Building the Kantorovich potential of five electrons on 7 sites of a square lattice

A finite lattice model has five electrons, at most two per site. The sites are A (1,0), B (2,0), C (1,1), D (0,2), E (1,2), F (2,2), G (2,3):

    A B
    C
  D E F
      G

The Coulomb pair energy 100/r is rounded to w = 100, 71, 50, 45, 35, 33, 32 at squared distances r² = 1, 2, 4, 5, 8, 9, 10. A pair on one site has w = 150. The mean occupations are ρ = A 0.65, B 1, C 0.4, D 0.3, E 0.95, F 0.4, G 1.3. A plan is a mixture of configurations (lists of occupied sites) with these means, and V is the least mean repulsion of any plan. No quantum state with these occupations has less.

The pair energies are
    A   B   C   D   E   F   G
A 150 100 100  45  50  45  32
B     150  71  35  45  50  33
C         150  71 100  71  45
D             150 100  50  45
E                 150 100  71
F                     150 100
G                         150

Given any potential u on the sites, call a configuration's repulsion minus its sum of u its net energy. If c is the lowest of the 266 net energies, averaging gives V ≥ c + Σ u_i ρ_i. Start from u = 0. The lowest configuration is ABDFG, so V ≥ c = 100 + 45 + 45 + 32 + 35 + 50 + 33 + 50 + 45 + 100 = 535.

If every lowest configuration has at most k electrons in a set S, but ρ(S) > k, raising u on S by δ gains δ(ρ(S) − k), until a fuller configuration ties. Each step scans many sets for an S with a large gain. It lists the configurations that are lowest, then one that ties with them soonest and its present net energy.
1. S = ABCEFG has ρ = 4.7 but gets 4 from ABDFG. ABEGG has 5 there, at 617, so δ = 82. Now u = (82, 82, 82, 0, 82, 82, 82), c = 207, V ≥ 592.4.
2. S = CDE has ρ = 1.65 but gets 1 from ABDFG, ABEGG. ABDEG has 2 there, at 556 − 82 − 82 − 82 − 82 = 228, so δ = 21. Now u = (82, 82, 103, 21, 103, 82, 82), c = 186, V ≥ 606.05.
3. S = CEF has ρ = 1.75 but gets 1 from ABDEG, ABDFG, ABEGG. ABCEG has 2 there, at 647 − 82 − 82 − 103 − 103 − 82 = 195, so δ = 9. Now u = (82, 82, 112, 21, 112, 91, 82), c = 177, V ≥ 612.8.
4. S = CDEFG has ρ = 3.35 but gets 3 from ABCEG, ABDEG, ABDFG, ABEEG, ABEFG, ABEGG. BCDFG has 4 there, at 571 − 82 − 112 − 21 − 91 − 82 = 183, so δ = 6. Now u = (82, 82, 118, 27, 118, 97, 88), c = 159, V ≥ 614.9.
5. S = CEFG has ρ = 3.05 but gets at most 3 from ABCEG, ABDEG, ABDFG, ABEEG, ABEFG, ABEGG, BCDFG. BCEGG has 4 there, at 664 − 82 − 118 − 118 − 88 − 88 = 170, so δ = 11. Now u = (82, 82, 129, 27, 129, 108, 99), c = 126, V ≥ 615.45.

The lowest configurations can now be mixed into ρ, and such a plan attains the bound:
probability | configuration | repulsion | sum of u
0.3 | BCDFG | 71 + 35 + 50 + 33 + 71 + 71 + 45 + 50 + 45 + 100 = 571 | 445
0.25 | ABEEG | 100 + 50 + 50 + 32 + 45 + 45 + 33 + 150 + 71 + 71 = 647 | 521
0.25 | ABEGG | 100 + 50 + 32 + 32 + 45 + 33 + 33 + 71 + 71 + 150 = 617 | 491
0.1 | ABEFG | 100 + 50 + 45 + 32 + 45 + 50 + 33 + 100 + 71 + 100 = 626 | 500
0.05 | ABCEG | 100 + 100 + 50 + 32 + 71 + 45 + 33 + 100 + 45 + 71 = 647 | 521
0.05 | BCEGG | 71 + 45 + 33 + 33 + 100 + 45 + 45 + 71 + 71 + 150 = 664 | 538
Hence V = 0.3·571 + 0.25·647 + 0.25·617 + 0.1·626 + 0.05·647 + 0.05·664 = 615.45, which is 341.38 below the mean field, ½Σ_ij w_ij ρ_i ρ_j = 956.83. Relative to that 341.38, the gap was 24% initially, 6.8% after step 1, 0.78% after step 3 and 0.16% after step 4.

A state with this density exceeds V by its mean net energy above c. The next configurations are ABDEG (11 above), ABDFG (11 above), BCDGG (11 above), BCEFG (13 above), BBCEG (17 above) and ABCFG (21 above). So any state with this density, quantum or classical, whose repulsion is at most 616.55 has at least 90% of its probability on the six lowest ones.